A renormalized lower bound for the spin-1 XXZ chain with single-ion anisotropy and a field along x

Each site n ∈ ℤ has a spin Sₙ of length 1 (ħ = 1), and

H = Σₙ [SˣₙSˣₙ₊₁ + SʸₙSʸₙ₊₁ + 2 SᶻₙSᶻₙ₊₁ + (Sᶻₙ)² − 2 Sˣₙ].

Bound the ground-state energy per site, e, by consistent marginals that a matrix-product tensor compresses.

Bounds are rounded outwards (lower ones down, upper ones up). Gaps come from the printed numbers.

Turning every second spin by π about x makes the summand SˣₙSˣₙ₊₁ − SʸₙSʸₙ₊₁ − 2 (SᶻₙSᶻₙ₊₁ + Sˣₙ) + (Sᶻₙ)², and all below is in that frame. Take the matrix-product state with A(+) = [[9, −1], [1, 0]], A(0) = [[2, 4], [−4, 3]] and A(−) = [[0, 1], [−1, −1]]. On the entries 11, 12, 22 of a symmetric M, its transfer map M → ΣAMAᵀ is [[85, −2, 18], [1, −12, 11], [18, −22, 10]], with leading eigenvalue 88.87. Contracting with the left and right fixed points [[0.820, −0.028], [−0.028, 0.180]] and [[0.820, 0.028], [0.028, 0.180]] (shown rounded) gives ⟨SˣₙSˣₙ₊₁⟩ = −0.06771, ⟨SʸₙSʸₙ₊₁⟩ = 0.20698, ⟨SᶻₙSᶻₙ₊₁⟩ = 0.76204, ⟨(Sᶻₙ)²⟩ = 0.86891 and ⟨Sˣₙ⟩ = 0.30923, so e ≤ −1.5483. Bond dimension χ = 48 gives e ≤ −1.5584. The best product state found has −1.4008, which puts the correlation energy at about 0.1576. Gaps to −1.5584, in brackets below, are fractions of that.

Minimizing the energy over density matrices of a window whose left and right marginals agree gives e ≥ −2.00001 on 2 sites (280%), −1.707 on 3 (94%), −1.597 on 4 (24%) and −1.577 on 5 (12%), the last in 7 s.

Beyond four sites, keep only ω = (1⊗W⊗1)ρ(1⊗W⊗1)ᵀ, of side 9χ², where W sends the inner spins to the product of their matrices: ++ → [[80, −9], [9, −1]], +0 → [[22, 33], [2, 4]], +− → [[1, 10], [0, 1]], 0+ → [[22, −2], [−33, 4]], 00 → [[−12, 20], [−20, −7]], 0− → [[−4, −2], [−3, −7]], −+ → [[1, 0], [−10, 1]], −0 → [[−4, 3], [2, −7]], −− → [[−1, −1], [1, 0]], and so on. If R and L multiply in one more spin's matrix on the right and on the left, the next length's ω′ ⪰ 0 has tr_right ω′ = (1⊗R)ω(1⊗R)ᵀ and tr_left ω′ = (L⊗1)ω(L⊗1)ᵀ. The state is also averaged over the rotation by π about x, which the four-site ρ must respect. The true state meets all these conditions whatever the tensor, so each entry below is a lower bound on e. A column ends when it stalls, closes the gap or grows costly.

sites | side of ρ | the tensor above | a χ = 3 tensor with energy −1.5569
6 | 729 | −1.574 (9.9%), 0.2 s | −1.572 (8.6%), 2 s
8 | 6561 | −1.5679 (6.0%), 0.3 s | −1.5620 (2.3%), 3 s
12 | 3¹² | −1.5670 (5.5%), 0.5 s | −1.5603 (1.2%), 6 s
16 | 3¹⁶ | −1.5670 (5.5%), 0.7 s | −1.5601 (1.1%), 10 s
24 | 3²⁴ | not run | −1.5601 (1.1%), 17 s

Compression leaves a gap of 0.0017 at best in this table, 11 times smaller than the 0.0186 of five full sites. A random χ = 2 tensor gives −1.576 (11%) on 12 sites. Altogether −1.5601 ≤ e ≤ −1.5584. The lower bound comes from the table's entry for 24 sites and χ = 3, and the upper from the state with χ = 48, by separate certificates that are not printed.

uncertified mean, in the turned frame | optimum on 24 sites, χ = 3 | a trial state of large χ
SˣₙSˣₙ₊₁ | −0.0773 | −0.0716
SʸₙSʸₙ₊₁ | 0.2377 | 0.2292
SᶻₙSᶻₙ₊₁ | 0.7377 | 0.7451
(Sᶻₙ)² | 0.8555 | 0.8611
Sˣₙ | 0.3126 | 0.3143